Two strictly correlated electrons in a row of two Gaussian dots

On a continuous line, the density ρ is a sum of normalized peaks, with weights 1 for exp(−0.25x²) and 1 for exp(−2(x − 4)²). Pairs at distance d repel with w = 1/(d + 1). V is the least mean repulsion of any plan, a joint distribution of the two positions with density ρ.

Bounds on the repulsion are rounded outwards (lower ones down, upper ones up). Gaps come from the printed numbers.

Let N(x) be the mean number to the left of x. For falling, convex w, Seidl's plan is optimal (Colombo, De Pascale and Di Marino): draw t uniformly from (0, 1), and put the electrons where N(x) = t and t + 1. It keeps the count in every interval as steady as whole numbers allow. Here the electrons' territories meet at x = 2.96.

To bound its energy, cut t into K equal slices. Since w is convex, a pair's mean repulsion in a slice is at least w at its mean distance (Jensen), and at most the chord of w there, drawn across all distances that the positions' ranges allow (w at the least, if they are unbounded). For K = 5, with the chords from unrounded positions:
t | ranges of the positions | mean positions | repulsion ≥ | ≤
0 to 0.2 | −∞ to −1.19, 2.96 to 3.59 | −1.98, 3.35 | 0.157 | 0.195
0.2 to 0.4 | −1.19 to −0.36, 3.59 to 3.88 | −0.75, 3.74 | 0.182 | 0.184
0.4 to 0.6 | −0.36 to 0.36, 3.88 to 4.13 | 0.000, 4.003 | 0.199 | 0.202
0.6 to 0.8 | 0.36 to 1.19, 4.13 to 4.42 | 0.75, 4.27 | 0.221 | 0.225
0.8 to 1 | 1.19 to 2.96, 4.42 to ∞ | 1.92, 4.70 | 0.264 | 0.406

Averaging over the slices, with the last upper bound standing for V in gap/V:
K | V ≥ | V ≤ | gap/V | time
1 | 0.198 | 1.000 | 390% | <0.01 s
2 | 0.203 | 0.371 | 82% | <0.01 s
5 | 0.2046 | 0.2424 | 18% | 0.01 s
20 | 0.2056 | 0.2095 | 1.9% | 0.04 s
100 | 0.20572 | 0.20605 | 0.16% | 0.2 s
500 | 0.205733 | 0.205774 | 0.020% | 1 s

The dual certificate is the Kantorovich potential u, whose slope at x is the leftward force from the other electron when one is at x. With u(−∞) = 0, uncertified and from unrounded positions:
x | ρ | N(x) | the other | u′ | u
−3 | 0.030 | 0.017 | 3.1 | 0.020 | 0.143
−2.5 | 0.059 | 0.039 | 3.2 | 0.022 | 0.154
−2 | 0.10 | 0.079 | 3.3 | 0.025 | 0.166
−1.5 | 0.16 | 0.144 | 3.5 | 0.028 | 0.179
−1 | 0.22 | 0.240 | 3.7 | 0.031 | 0.194
−0.5 | 0.27 | 0.362 | 3.8 | 0.035 | 0.210
0 | 0.28 | 0.500 | 4.0 | 0.040 | 0.229
0.5 | 0.27 | 0.638 | 4.2 | 0.046 | 0.251
1 | 0.22 | 0.760 | 4.4 | 0.053 | 0.275
1.5 | 0.16 | 0.856 | 4.5 | 0.062 | 0.304
2 | 0.10 | 0.921 | 4.7 | 0.073 | 0.337
2.5 | 0.068 | 0.963 | 4.9 | 0.087 | 0.377
3 | 0.14 | 1.006 | −3.6 | −0.017 | 0.417
3.5 | 0.50 | 1.152 | −1.5 | −0.028 | 0.405
4 | 0.80 | 1.498 | 0.0 | −0.040 | 0.389
4.5 | 0.49 | 1.841 | 1.4 | −0.060 | 0.364
5 | 0.11 | 1.977 | 2.7 | −0.092 | 0.326

Moving the peaks, with their shapes fixed (K = 200):
centres | V ≥ | V ≤
0, 2 | 0.32021 | 0.32048
0, 3 | 0.25533 | 0.25550
0, 6 | 0.14539 | 0.14562
0, 8 | 0.11229 | 0.11270